Weighted clusters for the spin-1/2 XXZ model on the line graph of the Cairo pentagonal lattice, J = (−1, −1, −1, −1), Δ = −2

Spins 1/2 sit on the infinite line graph of the Cairo pentagonal lattice (a site on each of its bonds, with two sites joined if those bonds meet). Its 2D cell has ten sites (A1 to A8, B1, B2), and B2(−1,0) is B2 shifted by (−1,0) cells. Each cell's 24 bonds form four symmetry classes:
class 1, J₁ = −1: A1–A5, A1–A8, A2–A3, A2–A6, A3–A4, A4–A6, A5–A7, A7–A8 (making squares)
class 2, J₂ = −1: A1–A7, A2–A4, A3–A6, A5–A8 (making dimers)
class 3, J₃ = −1: A1–B1, A2–B1, A3–B2(−1,0), A4–B1(0,−1), A5–B2, A6–B2, A7–B1(1,0), A8–B2(0,1) (making four-arm stars)
class 4, J₄ = −1: A1–A2, A3–A5(−1,0), A4–A7(−1,−1), A6–A8(0,−1) (making dimers)
H = Σ J (SˣᵢSˣⱼ + SʸᵢSʸⱼ + Δ SᶻᵢSᶻⱼ) counts each bond once, with Δ = −2 and ħ = 1. Bound the ground-state energy per site, e.

Bounds are rounded outwards (lower ones down, upper ones up). Gaps and percentages come from the printed numbers.

Let t₁, t₂, t₃, t₄ be the means of ⟨SˣSˣ + SʸSʸ⟩ over each class and z₁, z₂, z₃, z₄ those of ⟨SᶻSᶻ⟩ over each class. Then e = −0.8 t₁ − 0.4 t₂ − 0.8 t₃ − 0.4 t₄ + 1.6 z₁ + 0.8 z₂ + 1.6 z₃ + 0.8 z₄. One bond splits by its total Sᶻ, with levels −1, 0, 0.5. Term by term, e ≥ −(12/5) × 1 = −2.4000.

Any state bounds e from above. These repeat a unit along the given cell vectors, perhaps with commuting or disjoint gates on top, so that interval arithmetic can evaluate them on the infinite lattice.
optimized unit | repeated by | e ≤
ten unentangled spins | (1,0) (0,1) | −0.6 + 10⁻⁶
ten spins with 24 commuting gates exp(−iθSᶻSᶻ), one a bond, in local axes | (1,0) (0,1) | −0.8531
one 16-site and one 4-site cluster | (1,1) (1,−1) | −0.8038
one 16-site and one 4-site cluster joined by five 4-site gates | (1,1) (1,−1) | −0.8676

For Anderson's cluster bound, spread one cell's total couplings, −8 for t₁, −4 for t₂, −8 for t₃, −4 for t₄, 16 for z₁, 8 for z₂, 16 for z₃ and 8 for z₄, over the matching terms in a cluster, to make an operator W. Averaged over its symmetry copies, ⟨W⟩ = 10e in the ground state, so e ≥ λ/10 for its lowest eigenvalue λ. The weights can be tuned, and other terms added with weights that cancel over equivalent places, since neither changes that average. These are five of 38 clusters tried with tuned weights, each the best trade-off of bound and simplicity in its size range, except IV, picked as a weaker contrast:
I, A1 with its five neighbours and one further site: A1, A8, A5, A7, B1, A2, A4(0,1)
II, A1 with its five neighbours and three further sites: A1, A8, A5, A7, B1, A2, A4(0,1), A6(0,1), A7(−1,0)
III, a triangle with six of its eight neighbours and three further sites: A1, A2, B1, A5, A6, B2, A3, A8, A4, A7, A3(1,0), A8(0,−1)
IV, a tetrahedron with its eight neighbours: A1, A5, A7, A8, B1, B2, B1(1,0), B2(0,1), A2, A3(1,0), A6(0,1), A4(1,1)
V, a triangle with its eight neighbours and three further sites: A1, A2, B1, A5, A6, B2, A3, A8, A4, A7, A4(0,1), A7(−1,0), A3(1,0), A8(0,−1)

The table has certified lower bounds on e, with the number of free weights in brackets. The gap is from a row's best bound to the best trial state's energy, relative to that energy's magnitude, 0.8676.
cluster | sites | bonds by class | equal weights | tuned weights | added pair terms | added four-site terms | gap | seconds
I | 7 | 4+2+3+1 | −1.1093 | −0.9644 (12) | −0.9644 (14) | −0.9642 (19) | 11% | 0.4
II | 9 | 5+2+4+3 | −1.0566 | −0.9485 (20) | −0.9397 (38) | not run | 8.3% | 1
III | 12 | 8+4+6+3 | −0.9919 | −0.9276 (14) | −0.9220 (28) | not run | 6.3% | 4
IV | 12 | 4+2+8+4 | −1.0512 | −0.9421 (2) | −0.9421 (4) | not run | 8.6% | 2
V | 14 | 8+4+8+4 | −0.9985 | −0.9202 (18) | −0.9135 (48) | not run | 5.3% | 30
On V, tuned weights close 60% of the gap from −0.9985 and added pair terms 5.1%.

Number the sites of IV from 1 to 12. Each row's terms share its weight evenly.
for | terms | equal weight | mean in a ground state of that W | tuned weight
t₁ | 1–2, 1–4, 2–3, 3–4 | −8 | 0.317 | −8
t₂ | 1–3, 2–4 | −4 | 0.317 | −4
t₃ | 1–5, 2–6, 3–7, 4–8 | −4 | 0.133 | −9.7
t₃ | 5–9, 6–10, 7–12, 8–11 | −4 | 0.477 | 1.7
t₄ | 1–9, 2–10, 3–12, 4–11 | −4 | 0.133 | −4
z₁ | 1–2, 1–4, 2–3, 3–4 | 16 | −0.073 | 16
z₂ | 1–3, 2–4 | 8 | −0.073 | 8
z₃ | 1–5, 2–6, 3–7, 4–8 | 8 | −0.010 | 7.7
z₃ | 5–9, 6–10, 7–12, 8–11 | 8 | −0.228 | 8.3
z₄ | 1–9, 2–10, 3–12, 4–11 | 8 | −0.010 | 8
Equal weights let z₃ be −0.228 on 5–9 but −0.010 on the equivalent 1–5. Tuning gives these two terms the weights 2.1 and 1.9, and both means become −0.094 in a mixture of the tuned W's lowest states. For total Sᶻ = 0, 1, 2, 3, 4, W's lowest levels are −9.4206, −9.3102, −8.8282, −7.1626, −4.7257, and no other sector goes below the least of them. With these rounded weights, interval Cholesky factorization proves W ≥ −9.4206, so e ≥ −0.9421.

The best lower bound is the table's entry for V with added pair terms, whose certificate isn't printed. So −0.9135 ≤ e ≤ −0.8676, which is 0.2676 to 0.3135 below the unentangled state's −0.6. Diagonalizing 10 sites with periods (1,0) (0,1) gives an uncertified −0.9333, which the lower bound rules out for the infinite lattice.
uncertified mean | optimum of cluster V | best trial state | difference × coefficient in e
t₁ | 0.2632 | 0.2605 | 0.0022
t₂ | 0.2714 | 0.2598 | 0.0046
t₃ | 0.2644 | 0.2519 | 0.0100
t₄ | 0.2436 | 0.2285 | 0.0060
z₁ | −0.0517 | −0.0516 | 0.0002
z₂ | −0.0626 | −0.0518 | 0.0086
z₃ | −0.0688 | −0.0636 | 0.0083
z₄ | −0.0530 | −0.0457 | 0.0058
The last column adds up to 0.0457, which differs from cluster V's gap of 0.0459 owing to rounding.

Retuning cluster III, without added terms, at other values of Δ gives these bounds, beside some of its uncertified means:
Δ | e ≥ | z₁ | z₂ | z₃ | z₄
−3.5 | −1.1606 | −0.06 | −0.06 | −0.09 | −0.05
−3 | −1.0800 | −0.06 | −0.06 | −0.08 | −0.05
−2.5 | −1.0022 | −0.06 | −0.06 | −0.08 | −0.05
−1.5 | −0.8570 | −0.05 | −0.05 | −0.07 | −0.05
−1 | −0.7912 | −0.05 | −0.04 | −0.06 | −0.05
0 | −0.6782 | −0.04 | −0.04 | −0.04 | −0.04
Used as a trial state at another Δ, the original ground state has energy e + (−0.8 z₁ − 0.4 z₂ − 0.8 z₃ − 0.4 z₄)(Δ + 2), which can't be below that row's bound. Since e ≤ −0.8676, Δ = 0 gives 0.8 z₁ + 0.4 z₂ + 0.8 z₃ + 0.4 z₄ ≤ (−0.6782 + 0.8676)/(−2) ≤ −0.094 and Δ = −3.5 gives 0.8 z₁ + 0.4 z₂ + 0.8 z₃ + 0.4 z₄ ≥ (−1.1606 + 0.8676)/1.5 ≥ −0.196.